7 repelling beads joined by 11 springs

Classical beads a to g move in three dimensions. Each of the springs ab, ac, af, ag, bc, bd, cd, de, ef, eg, fg has the energy r²/2, and each of the 21 pairs of beads adds 1/r³, r being their distance. Springs can cross. Enclose the lowest energy E₀.

Bounds are rounded outwards (lower ones down, upper ones up), the best c down, and energies in other dimensions up. Unless stated otherwise, gaps come from the printed bounds.

For any w > 0, 1/r³ ≥ m(w) − wr²/2 with m = (5/2)(w/3)^(3/5), and equality at w = 3/r⁵. Giving each pair a weight w leaves Σ m(w) plus a quadratic form in the positions, with the matrix Ω = L − L(w), where L is the springs' graph Laplacian and L(w) that of the weights. So Ω ⪰ 0 proves E₀ ≥ Σ m(w).

Equal weights. The degrees are 4, 3, 3, 3, 3, 3, 3, and det(λ − L) = λ(λ − 4)²(λ² − 6λ + 6)(λ² − 8λ + 14). Its lowest nonzero root, 1.2679, must cover the eigenvalue 7w of L(w), so w = 0.1811 (rounded down) and E₀ ≥ 9.74.

Paths. There are 11, 10 pairs at graph distances D = 1, 2. Try w = c/D⁵. By Cauchy–Schwarz a pair's r² is at most D times the sum of r² along a shortest path, so it loads each spring there by c/D⁴, shared equally among such paths. The loads, divided by c, are
de: 1 + 4/16 = 1.25
ab ac af ag: 1 + (5/2)/16 = 1.1563
bd cd ef eg: 1 + (3/2)/16 = 1.0938
bc fg: 1
Loads up to 1 keep Ω ⪰ 0, so c ≈ 0.8000. The unrounded c gives m ≈ 1.1312, 0.1414 and E₀ ≥ 13.85. Testing Ω directly allows c = 0.8762, for 14.63.

Free weights. E is convex in the Gram matrix of the beads, so its minimum in 6 dimensions is easy to find, and its unrounded distances give the best w, here rounded down.
pairs | D | r | w | m | r in 3D
ab ac af ag | 1 | 1.321 | 0.744 | 1.0830 | 1.32
bc fg | 1 | 1.214 | 1.13 | 1.3916 | 1.21
bd cd ef eg | 1 | 1.301 | 0.803 | 1.1337 | 1.30
de | 1 | 1.363 | 0.638 | 0.9876 | 1.36
ad ae | 2 | 1.776 | 0.169 | 0.4450 | 1.77
be ce df dg | 2 | 2.127 | 0.0688 | 0.2595 | 2.13
bf bg cf cg | 2 | 2.249 | 0.0521 | 0.2197 | 2.10–2.42
Ω has the diagonal 0.686, 0.15, 0.15, 0.449, 0.449, 0.15, 0.15, and exact elimination finds only the positive pivots 0.686, 0.05, 0.03, 0.004, 0.007, 0.01. So E₀ ≥ 15.444. Weights of 14 digits (<0.01 s) give 15.467, and with the best of 150 descents in 3D,
15.467 ≤ E₀ ≤ 15.482.

Relative to the upper bound, the gap is 37% with equal weights, 11% with paths, 5.5% with the best c and 0.097% with free weights. The relaxed optimum spans 4 dimensions (numerically), with Σx² = 5.25, 2.31, 0.737, 0.737 along its principal axes. The trial has Σx² = 5.33, 2.29, 1.46. Of the gap, from unrounded values, 0.3% is the quadratic form Ω, and the tangents lose 99.7%, led by the row of bf (97.8%). The best energies found in 1D (26.248) and in 2D (17.079) obey the same bound.